Onsager's lower bound for Sg¹⁰⁺

The seaborgium ion Sg¹⁰⁺ has 96 electrons and a fixed nucleus, with H = Σᵢ(−½∇ᵢ² − 106/rᵢ) + W (continuum, nonrelativistic, atomic units), where W sums 1/rᵢⱼ over 4560 pairs. Bound its lowest energy E by replacing W with a one-electron potential.

Bounds are rounded outwards (lower ones down, upper ones up). Gaps and percentages come from the printed numbers.

The Hartree–Fock determinant [Xe] 4f¹⁴ 5d¹⁰ 5f¹⁴ 6s² 6p² ³P gives E ≤ −35898. Its repulsion, 12866, is a spherical Hartree energy of 13406 less X = 540 for exchange and self-interaction. Dropping W leaves hydrogenic shells with 2, 8, 18, 32 and 36 electrons, so E ≥ −106²(2/2 + 8/8 + 18/18 + 32/32 + 36/50) ≥ −53034.

Smear each electron into a unit cloud ∝ exp(−|x − xᵢ|²/s²). By Newton's theorem two clouds repel by at most 1/rᵢⱼ, and the 96 clouds minus any screening charge σ have positive Coulomb energy, a square that we drop. If σ is a sum of Gaussians with charges q and radii a,

W ≥ Σᵢu(rᵢ) − D,  u(r) = Σq erf(r/√(a² + s²))/r − 1/(√(2π)s),  D = ΣΣqq′/√(π(a² + a′²)).

The electrons are now independent, so E is at least the sum of the 96 lowest levels of −½∇² − 106/r + u, less D. One Gaussian, with q = 74.1, a = 0.19 and s = 0.05, makes u = 74.1 erf(r/√0.0386)/r − 1/(0.05√(2π)) and D = 74.1²/(0.19√(2π)) ≤ 11529.04. Sturm counts bound the levels from below, per electron: 1s² −5201.39, 2s² −1000.14, 2p⁶ −996.44, 3s² −266.32, 3p⁶ −259.60, 3d¹⁰ −245.33, 4s² −86.38, 4p⁶ −80.77, 4d¹⁰ −68.67, 4f¹⁴ −47.99, 5s² −47.22, 5p⁶ −44.87, 5d¹⁰ −40.17, 5f¹⁴ −33.07, 6s² −31.85, 6p² −30.67, so E ≥ −26294.56 − 11529.04 ≥ −37824.

Mean radii run from 0.014 to 1.3, so let each electron take, at each r, the allowed s that makes u largest. Each row refits the parameters (the first four rows start from the later ones), and its gap is measured from −35898.

Gaussians in σ | total charge | allowed widths | E ≥ | gap | gap/X | seconds
1 | 74.1 | 0.05 | −37824 | 1926 | 3.57 | 0.6
5 | 95.55 | 0.039 | −37045 | 1147 | 2.12 | 0.8
4 | 95.6 | 0.023, 0.082 | −36638 | 740 | 1.37 | 0.9
5 | 95.3 | 0.018, 0.047, 0.14 | −36531 | 633 | 1.17 | 1
1 | 73 | all | −37485 | 1587 | 2.94 | 0.4
2 | 88.5 | all | −36576 | 678 | 1.26 | 0.5
3 | 94.1 | all | −36443 | 545 | 1.01 | 1
4 | 95.2 | all | −36426 | 528 | 0.978 | 2
5 | 95.3 | all | −36424 | 526 | 0.974 | 3

Of the first row's gap, more Gaussians alone remove 40%, free widths alone 18%, and both 73%.

With the single width 0.039, (q, a) = (0.75, 0.036), (5, 0.049), (13.5, 0.086), (35.8, 0.21), (40.5, 0.64) gives D ≤ 12749.82 and, per electron, the lower bounds 1s² −5104.87, 2s² −936.15, 2p⁶ −923.89, 3s² −253.26, 3p⁶ −242.71, 3d¹⁰ −218.86, 4s² −78.18, 4p⁶ −72.51, 4d¹⁰ −60.67, 4f¹⁴ −42.99, 5s² −28.89, 5p⁶ −26.42, 5d¹⁰ −21.69, 6s² −16.51, 5f¹⁴ −15.76, 6p² −15.75, so E ≥ −24295.10 − 12749.82 ≥ −37045.

The last row's (q, a) = (1.5, 0.013), (5.5, 0.037), (14.6, 0.091), (33.9, 0.22), (39.8, 0.62) gives D ≤ 13277.50 (the unrounded sum of self-energies near 69.0, 326, 934, 2084, 1019 and cross terms near 237, 269, 260, 109, 922, 943, 398, 2346, 1046, 2314). At a few radii, with one term for each Gaussian and the smeared electron's self-energy last, adding the terms as rounded:

r | best s | u(r) | screened charge 106 − ru
0.01 | 0.010 | 92 + 158 + 179 + 174 + 72 − 40 = 635 | 99.7
0.03 | 0.016 | 48 + 130 + 172 + 172 + 72 − 25 = 569 | 88.9
0.1 | 0.034 | 15.0 + 54.7 + 124.8 + 160.9 + 71.7 − 11.7 = 415.4 | 64.5
0.3 | 0.081 | 5.0 + 18.3 + 48.6 + 105.1 + 66.7 − 4.9 = 238.8 | 34.4
1 | 0.29 | 1.50 + 5.50 + 14.60 + 33.90 + 38.26 − 1.38 = 92.38 | 13.6
3 | 1.2 | 0.50 + 1.83 + 4.86 + 11.29 + 13.24 − 0.33 = 31.39 | 11.8

Its lowest levels, beside those of the bare nucleus:

subshell | electrons | −106²/2n² | level ≥ | running sum
1s | 2 | −5618 | −4997.24 | −9994.48
2s | 2 | −1405 | −903.36 | −11801.20
2p | 6 | −1405 | −880.70 | −17085.40
3s | 2 | −624 | −245.08 | −17575.56
3p | 6 | −624 | −233.12 | −18974.28
3d | 10 | −624 | −210.13 | −21075.58
4s | 2 | −351 | −71.91 | −21219.40
4p | 6 | −351 | −65.99 | −21615.34
4d | 10 | −351 | −54.67 | −22162.04
4f | 14 | −351 | −38.66 | −22703.28
5s | 2 | −225 | −21.45 | −22746.18
5p | 6 | −225 | −18.89 | −22859.52
5d | 10 | −225 | −14.18 | −23001.32
5f | 14 | −225 | −8.22 | −23116.40
6s | 2 | −156 | −7.92 | −23132.24
6p | 2 | −156 | −7.03 | −23146.30

So E ≥ −23146.30 − 13277.50 ≥ −36424, and the gap of 526 is 1.5% of the upper bound's size and 4.1% of the repulsion. Deleting each Gaussian in turn, without refitting, costs 73, 438, 1437, 3069 and 1220.

Evaluating each step in the determinant splits the gap (uncertified):

source | first row | last row
smearing | 750 | 228
square: clouds about their spherical mean | 432 | 292
square: that mean minus σ | 643 | 2
the rest: orbital relaxation, mesh and rounding | 101 | 4

The hole energy, u minus the potential of σ, stands in for exchange. Per electron:

orbital | ⟨r⟩ | s there | exchange | hole energy | ratio
1s | 0.014 | 0.011 | −37.5 | −57.0 | 1.5
2s | 0.059 | 0.024 | −15.9 | −27.5 | 1.7
2p | 0.050 | 0.021 | −15.8 | −30.4 | 1.9
3s | 0.15 | 0.046 | −8.39 | −15.1 | 1.8
3p | 0.14 | 0.043 | −8.26 | −15.9 | 1.9
3d | 0.12 | 0.039 | −8.14 | −16.9 | 2.1
4s | 0.30 | 0.081 | −4.60 | −8.43 | 1.8
4p | 0.30 | 0.081 | −4.45 | −8.59 | 1.9
4d | 0.29 | 0.079 | −4.20 | −8.71 | 2.1
4f | 0.27 | 0.074 | −3.84 | −8.79 | 2.3
5s | 0.60 | 0.17 | −2.35 | −4.35 | 1.9
5p | 0.62 | 0.17 | −2.20 | −4.26 | 1.9
5d | 0.67 | 0.18 | −1.90 | −3.99 | 2.1
5f | 0.78 | 0.21 | −1.38 | −3.35 | 2.4
6s | 1.2 | 0.37 | −0.698 | −1.83 | 2.6
6p | 1.3 | 0.42 | −0.677 | −1.69 | 2.5

Summed over the determinant's electrons, hole energies overshoot exchange by 39, 111, 147, 147, 65 and 4.3 in shells n = 1, 2, 3, 4, 5 and 6. The gap is 82 times the 6p orbital's binding energy, 6.39, far too coarse for ionization energies.